Freezing one spin at a time: a lower bound for a 4×4 torus in the Hubbard model

The 16 sites have one orbital each, and the 32 bonds are 1–2–3–4, 5–6–7–8, 9–10–11–12, 13–14–15–16, 1–4, 1–5, 1–13, 2–6, 2–14, 3–7, 3–15, 4–8, 4–16, 5–8, 5–9, 6–10, 7–11, 8–12, 9–12, 9–13, 10–14, 11–15, 12–16 and 13–16. The Hamiltonian is H = −t Σ hᵢⱼ + U Σ nᵢ↑nᵢ↓, where hᵢⱼ = Σσ (c†ᵢσ cⱼσ + h.c.) hops along a bond. Here t = 1 and U = 2, so energies are in units of t.

We bound E₀, the lowest energy of this finite lattice model with eight electrons, from below using only 16×16 matrices.

Bounds are rounded outwards (lower ones down, upper ones up, after a tiny safety margin that can shift even round values), unless marked “about”. Percentages come from the printed numbers.

The one-electron levels are ±4, ±2 (four times) and 0 (six times), so eight free electrons leave an open shell, with six in the four orbitals at −2. Minimizing the one-body part and the interaction separately gives about −20.00. From above, the best determinant found, which breaks spin symmetry with |n↑ − n↓| up to 0.15, gives −18.153 and a matrix-product state of bond dimension 200 gives E₀ ≤ −18.472, a correlation energy of 0.319.

Every multiplet has a state with four electrons of each spin. Write H = H↑ + H↓, where H↑ has the up spins' one-body terms and half of the interaction. The down electrons don't move in H↑ (a Falicov–Kimball model), so its minimum is found by freezing them on four sites, raising those by 1, and filling the lowest four levels. H↓ has the same minimum. There are 1,820 patterns, in 19 symmetry classes, and all were bounded in interval arithmetic in <0.01 s. These are the lowest eight and the highest two. A bond is cut if just one of its ends holds a frozen electron.

frozen on | equivalent patterns | bonds cut | moving electrons there | energy ≥
{3, 4, 9, 10} | 16 | 12 | 0.35 | −9.5826
{2, 3, 4, 9} | 96 | 12 | 0.37 | −9.5291
{2, 3, 5, 9} | 96 | 12 | 0.40 | −9.5093
{3, 4, 6, 9} | 192 | 14 | 0.42 | −9.4721
{1, 2, 3, 9} | 192 | 12 | 0.42 | −9.4713
{1, 2, 3, 4} | 24 | 8 | 0.41 | −9.4409
{2, 4, 9, 11} | 24 | 16 | 0.46 | −9.4104
{1, 2, 4, 5} | 64 | 10 | 0.44 | −9.4098
{2, 4, 5, 7} | 16 | 16 | 0.57 | −9.2350
{1, 6, 8, 9} | 16 | 16 | 0.57 | −9.2350

With {3, 4, 9, 10} frozen, the filled levels are −3.791, −2 (twice) and −1.791, and the next is −1.303. Before rounding, the filled levels add up to the table's first energy, so E₀ ≥ 2×(−9.5826) = −19.1652. That closes 55% of the distance from −20.00 to the upper bound and leaves 217% of the correlation energy. A term Σ wᵢ(nᵢ↑ − nᵢ↓) can be moved from one half to the other, but all sites are equivalent and the bound is concave in w, so that gains nothing. For other U and electron numbers N the same steps give:

U | N | a lowest pattern at w = 0 | bonds cut | E₀ ≥ | E₀ ≤ (determinant)
−4 | 8 | {2, 4, 9, 11} | 16 | −27.526 | −24.539
0.5 | 8 | {3, 4, 9, 10} | 12 | −19.762 | −19.532
4 | 8 | {3, 4, 9, 10} | 12 | −18.584 | −16.397
8 | 8 | {3, 4, 9, 10} | 12 | −17.857 | −13.999
16 | 8 | {3, 4, 9, 10} | 12 | −17.167 | −12.999
2 | 2 | {1} | 4 | −7.902 | −7.874
2 | 4 | {1, 2} | 6 | −11.810 | −11.633
2 | 6 | {2, 3, 9} | 10 | −15.694 | −15.374
2 | 10 | {2, 4, 5, 9, 11} | 18 | −21.466 | −20.874
2 | 12 | {2, 4, 5, 7, 9, 11} | 20 | −20.937 | −19.734
2 | 14 | {1, 3, 6, 8, 9, 11, 13} | 24 | −20.227 | −18.630